Adsorption–desorption dynamics of a lattice gas with excluded distances

Each site of an infinite chain is empty (0) or holds a particle (1). There may be no pair of particles at distance 3. A configuration's weight has a factor 1/3 for each particle and 3 for each pair of particles at distance 1. A particle leaves at rate 1, and an empty site fills at the rate new weight/old weight. Bound the generator's gap Δ in equilibrium.

All bounds are rounded outwards (lower ones down, upper ones up). The percentage width comes from the printed bounds, as does the percentage after “at least”, which is rounded down.

Minus the generator is H = Σhᵢ, where hᵢ flips site i (the dot), and is a projector times the sum g of its two rates:
context | 0 → 1 | 1 → 0 | g
000·000 000·010 010·000 010·010 | 1/3 | 1 | 4/3
000·100 000·110 001·000 011·000 | 1 | 1 | 2
001·100 | 3 | 1 | 4
Elsewhere its value is forced.
The moves connect all fillings of 4 or more sites, so only constants are invariant.

Path coupling gives Δ ≥ κ if a one-site difference between two copies always heals faster, by κ, than it spreads. It spreads to a neighbour at the difference of that neighbour's two flip rates. The worst contexts, one for each net rate:
context | healing rate | spreading rates at offsets −3,−2,−1,1,2,3 | net
000000·010001 | 4/3 | 1/3, 0, 0, 2, 0, 0 | −1
000010·000001 | 4/3 | 1, 0, 2, 0, 0, 0 | −5/3
000000·010000 | 4/3 | 1/3, 0, 0, 2, 0, 1 | −2
000010·000100 | 4/3 | 1, 0, 2, 0, 0, 1 | −8/3
001010·010100 | 4/3 | 3, 0, 0, 0, 0, 3 | −14/3
So it fails.

On 2 free sites (in parentheses) between fixed ones, the nonzero blocks of H are
000(00,01,10,11)000: [[2,−1,−1,0], [−3,6,0,−3], [−3,0,6,−3], [0,−3,−3,6]]/3, characteristic polynomial x(x − 2)(3x² − 14x + 12), eigenvalues 0, (7 − √13)/3, 2, (7 + √13)/3
000(00,10)001 (and 11 more with this spectrum): [[1,−1], [−3,3]]/3, eigenvalues 0, 4/3
000(00,01,10,11)100 (and 1 more with this spectrum): [[4,−3,−1,0], [−3,6,0,−3], [−3,0,12,−9], [0,−3,−3,6]]/3, characteristic polynomial x(3x³ − 28x² + 76x − 60), eigenvalues 0, 1.42, 2.71, 5.20
000(00,01)110 (and 5 more with this spectrum): [[1,−1], [−1,1]], eigenvalues 0, 2

On 3 free sites, the slowest blocks of H are
000(000,001,010,011,100,101,110,111)000: [[3,−1,−1,0,−1,0,0,0], [−3,7,0,−3,0,−1,0,0], [−3,0,9,−3,0,0,−3,0], [0,−3,−3,9,0,0,0,−3], [−3,0,0,0,7,−1,−3,0], [0,−3,0,0,−3,15,0,−9], [0,0,−3,0,−3,0,9,−3], [0,0,0,−3,0,−3,−3,9]]/3, characteristic polynomial x(3x² − 16x + 18)(9x⁵ − 156x⁴ + 1002x³ − 2960x² + 3984x − 1904), eigenvalues 0, 1.06, (8 − √10)/3, 2.41, 2.78, …
000(000,010,100,110)001 (and 1 more with this spectrum): [[2,−1,−1,0], [−3,6,0,−3], [−3,0,6,−3], [0,−3,−3,6]]/3, characteristic polynomial x(x − 2)(3x² − 14x + 12), eigenvalues 0, (7 − √13)/3, 2, (7 + √13)/3
000(000,001,100,101)010 (and 2 more with this spectrum): [[2,−1,−1,0], [−3,4,0,−1], [−3,0,4,−1], [0,−3,−3,6]]/3, eigenvalues 0, 4/3 (×2), 8/3
000(000,100)011 (and 14 more with this spectrum): [[1,−1], [−3,3]]/3, eigenvalues 0, 4/3

The transfer matrix on 000, 001, 010, 011, 100, 101, 110, 111 is [[3,1,0,0,0,0,0,0], [0,0,3,3,0,0,0,0], [0,0,0,0,3,1,0,0], [0,0,0,0,0,0,3,3], [3,0,0,0,0,0,0,0], [0,0,3,0,0,0,0,0], [0,0,0,0,3,0,0,0], [0,0,0,0,0,0,3,0]]/3. From 9x⁸ − 9x⁷ − 3x⁶ + 3x⁵ − 3x⁴ − 3x³ − 3x² + x + 1 = 0 its top eigenvalue is 1.345, with left vector (1, 0.2478, 0.2258, 0.1842, 0.3453, 0.05594, 0.2387, 0.1369) and right (1, 1.036, 0.6773, 0.7161, 0.7433, 0.5035, 0.5526, 0.4108). Unrounded, these give P(0000) = 0.3690, P(0001) = 0.1274, P(0010) = 0.0619, P(0011) = 0.0655, P(0100) = 0.0619, P(0101) = 0.0140, P(0110) = 0.0376, P(0111) = 0.0279, P(1000) = 0.1274, P(1010) = 0.0140, P(1100) = 0.0655, P(1110) = 0.0279.

Upper bounds. A test function Σₓe^(ikx)uₓ gives Δ ≤ f/S, its Dirichlet form over its variance, per site. Below, [w] is 1 where the string w occurs and 0 elsewhere. For u = [0] at k = π/3, f sums probability × rate × |change|² over one direction of each move that contributes: (1→0) 0.2348 × 1 × 1. S is the Fourier sum of the covariances at all distances, and both come from unrounded values. The best few distinct bounds from each length of string, with k the best multiple of π/2 or π/3 for each u:
u | mean | covariance at distance 0, 1, … | k | S | f | Δ ≤
[0] | 0.765 | 0.180, 0.0383, −0.0132 | π/3 | 0.4272 | 0.2348 | 0.550
[00] | 0.624 | 0.235, 0.107, −0.0201 | π/3 | 0.6229 | 0.3587 | 0.576
[01] | 0.141 | 0.121, −0.0200, −0.00601 | π/3 | 0.1764 | 0.1693 | 0.960
[000] | 0.496 | 0.250, 0.123, 0.0279 | π/3 | 0.501 | 0.404 | 0.807
[001] | 0.127 | 0.111, −0.0162, −0.0162 | π/3 | 0.1763 | 0.1528 | 0.867
[0001] | 0.127 | 0.111, −0.0162, −0.0162, −0.0162 | π/3 | 0.1763 | 0.1528 | 0.867
Optimizing u on 4, 5, 6, 7, 9 sites (4, 6, 9, 18, 50 parameters, 0.09 s) gives Δ ≤ 0.500, 0.495, 0.495, 0.483, 0.483 at k = 5π/16.

Lower bounds. Let εₘ be the least nonzero level of m consecutive terms with the worst fixed boundary. Terms more than 3 apart commute, so their products are ≥ 0, and ‖h‖ ≤ 4. Squaring the block and adding its translates, as Knabe did, then gives Δ ≥ (mεₘ − 3² × 4)/(m − 3), which no length below makes positive. More flexibly, a semidefinite program makes Σᵢⱼhᵢhⱼ/(m − |i − j|) − γΣhᵢ/m + Y⊗1 − 1⊗Y ≥ 0 on the block, where Y acts on the excited states of m − 1 terms, within each class of strings that they connect. Over all translates Y cancels and only distant products are missing, so H² ≥ γH and Δ ≥ γ.
m | largest matrix | εₘ ≥ | that boundary | unknowns in Y | γ | seconds
4 | 12 | 0.9191 | 000…010 | 109 | 0.131 | 0.2
5 | 18 | 0.7278 | 001…100 | 341 | 0.206 | 0.4
6 | 27 | 0.6858 | 000…000 | 974 | 0.224 | 0.8
7 | 45 | 0.6858 | 000…001 | 2660 | 0.437 | 6
8 | 75 | 0.6397 | 000…000 | 7198 | 0.461 | 69
9 | 125 | 0.6104 | 000…000 | – | not run | 0.1

What mattered at m = 6. Each version of that inequality is limited by a worst block state (uncertified), whose products at distance 0, 1, … add up to about the best γ, in units of its energy. With Y = 0 it has 13, 20, 17, 17, 20, 13% of its energy on successive terms (averaged over degenerate states), whereas Y forces equal shares.
version | % of its energy in the leading contexts | products by distance | γ
Y = 0 | 000·000: 24, 000·100: 18, 001·000: 18, 000·010: 8, the rest: 32 | 1.782, −0.451, 0.0002, −1.365, 0.011, 0.0004 | none
no products beyond distance 3 | 000·000: 30, 000·100: 12, 001·000: 12, 000·110: 12, the rest: 34 | 1.704, −0.326, 0.011, −1.202 | 0.186
full | 000·000: 29, 000·100: 12, 001·000: 12, 000·110: 12, the rest: 35 | 1.715, −0.324, 0.016, −1.199, 0.016, 0.001 | 0.224

So 0.461 ≤ Δ ≤ 0.483, a width of 4.6% of the upper bound. The level ε₉ exceeds Δ by at least 26%.